How much charge puts MgH¹²⁺'s 3dδ level at −8?

An electron in ℝ³ has H = −½Δ − λ(12/r_A + 1/r_B) in atomic units, with A and B fixed 1 apart. 3dδ is the lowest level with axial angular momentum 2. We enclose the coupling λ at which its energy is −8.

Bounds are rounded outwards (lower ones down, upper ones up), and the denominator ⟨P·WP⟩ is rounded down. Gaps come from the printed bounds.

Put ξ = r_A+r_B, η = r_B−r_A and ψ = (x+iy)²e^(−2ξ)P(ξ,η), with AB along z. Times 2r_Ar_B, the equation becomes LP = λWP, with W = 13ξ + 11η ≥ 2 and
LP = −(ξ²−1)(P_ξξ − 4P_ξ) − 6ξ(P_ξ − 2P) − (1−η²)(P_ηη − 4P) + 6ηP_η.
L is symmetric for the weight [(ξ²−1)(1−η²)]²e^(−4ξ), under which ξ and η are independent, with ⟨ξ⟩ = 235/124, ⟨ξ²⟩ = 953/248, ⟨η²⟩ = 1/7, ⟨η⁴⟩ = 1/21, ⟨η⁶⟩ = 5/231, ⟨η⁸⟩ = 5/429, ⟨η¹⁰⟩ = 1/143 and ⟨η¹²⟩ = 1/221.

λ is the lowest eigenvalue of this problem, and Temple's bound needs a floor ρ under the second. The values of 1/λ are the eigenvalues of the attraction relative to −½Δ + 8. For one charge Z they are (1/4)Z times 1/3 (once), 1/4, 1/5, …, from hydrogen's levels at m = 2. By Weyl's inequality, the sum's second is at most A's second plus B's first. So 1/λ₂ ≤ (3)(1/4) + (1/4)(1/3), and ρ = 6/5 will do. Adding the two top ones already gives λ ≥ 12/13.

L acts as
L(1) = 4 + 12ξ − 4η²,
L(η) = 10η + 12ξη − 4η³,
L(η²) = −2 + 18η² + 12ξη² − 4η⁴,
L(η³) = −6η + 28η³ + 12ξη³ − 4η⁵,
L(η⁴) = −12η² + 40η⁴ + 12ξη⁴ − 4η⁶,
so P = 5 + 9η + 9η² + 6η³ + 2η⁴ has LP = 2 + 60ξ + 54η + 108ξη + 118η² + 108ξη² + 132η³ + 72ξη³ + 44η⁴ + 24ξη⁴ − 24η⁵ − 8η⁶ and WP = 65ξ + 55η + 117ξη + 99η² + 117ξη² + 99η³ + 78ξη³ + 66η⁴ + 26ξη⁴ + 22η⁵.
Then ⟨P·LP⟩/⟨P·WP⟩ ≈ 1710.141/1797.595, the mean, is between 0.95134 and 0.95135, so λ ≤ 0.95135. The residual f = LP − 0.95WP is
2 − 1.75ξ + 1.75η − 3.15ξη + 23.95η² − 3.15ξη² + 37.95η³ − 2.1ξη³ − 18.7η⁴ − 0.7ξη⁴ − 44.9η⁵ − 8η⁶.
Averaged over η, f² is about 32.262 − 30.015ξ + 7.4708ξ², and its exact coefficients give ⟨f²⟩ ≤ 4.09. The variance is at most ⟨f²/W⟩/⟨P·WP⟩, and W ≥ 2 puts that under 4.09/(2×1797.595) ≤ 0.00114. Temple's bound, mean − variance/(ρ − mean), is λ ≥ 0.95134 − 0.00114/(6/5 − 0.95135) ≥ 0.9467.

Goerisch's device recovers what W ≥ 2 wastes: for any polynomial w, ⟨f²/W⟩ ≤ 2⟨fw⟩ − ⟨Ww²⟩ + ⟨(f−Ww)²⟩/2. From 2.05 at w = 0, the best w of degrees (0,1) in ξ and η gives 2.03 (λ ≥ 0.94679), (1,2) gives 1.01 (λ ≥ 0.94908), (1,4) gives 0.361 (λ ≥ 0.95053), (2,6) gives 0.157 (λ ≥ 0.95098) and (4,8) gives 0.147 (λ ≥ 0.95101).

At w = 0, dropping any term but the 5 from 5 + 9η + 9η² + 6η³ + 2η⁴ leaves only λ ≤ 1.04 without 9η, only λ ≤ 0.980 without 9η², [0.683, 0.958] without 6η³ and [0.926, 0.952] without 2η⁴.

Lehmann's method maximizes Temple's bound over all P of given degrees in ξ and η, still with ρ = 6/5. The small w has the same degrees as P, and the large w, which the gap refers to, one more in ξ and two more in η. Each row raises whichever degree turns out to help more.
degrees | λ ≥ (small w) | λ ≥ (large w) | λ ≤ | gap/λ | time
(0,0) | none | 0.730 | 1.063 | 35% | 1 ms
(0,1) | 0.727 | 0.928 | 0.973 | 4.7% | 2 ms
(0,2) | 0.9168 | 0.9462 | 0.9541 | 0.83% | 3 ms
(0,3) | 0.9440 | 0.9501 | 0.9516 | 0.16% | 4 ms
(0,4) | 0.94866 | 0.95092 | 0.95132 | 0.042% | 7 ms
(1,4) | 0.950841 | 0.951122 | 0.951216 | 0.0099% | 20 ms
(1,5) | 0.951065 | 0.951180 | 0.951207 | 0.0028% | 30 ms
(2,5) | 0.9511769 | 0.9511982 | 0.9512041 | 0.00062% | 60 ms
(2,6) | 0.9511902 | 0.9512010 | 0.9512038 | 0.00029% | 80 ms

By scaling, charges 12 and 1 at the distance λ have the energy (−8)/λ². By the virial theorem, distance times energy falls as they part, so MgH¹²⁺ at 1 has 3dδ below (−8)/0.951204 ≤ −8.410.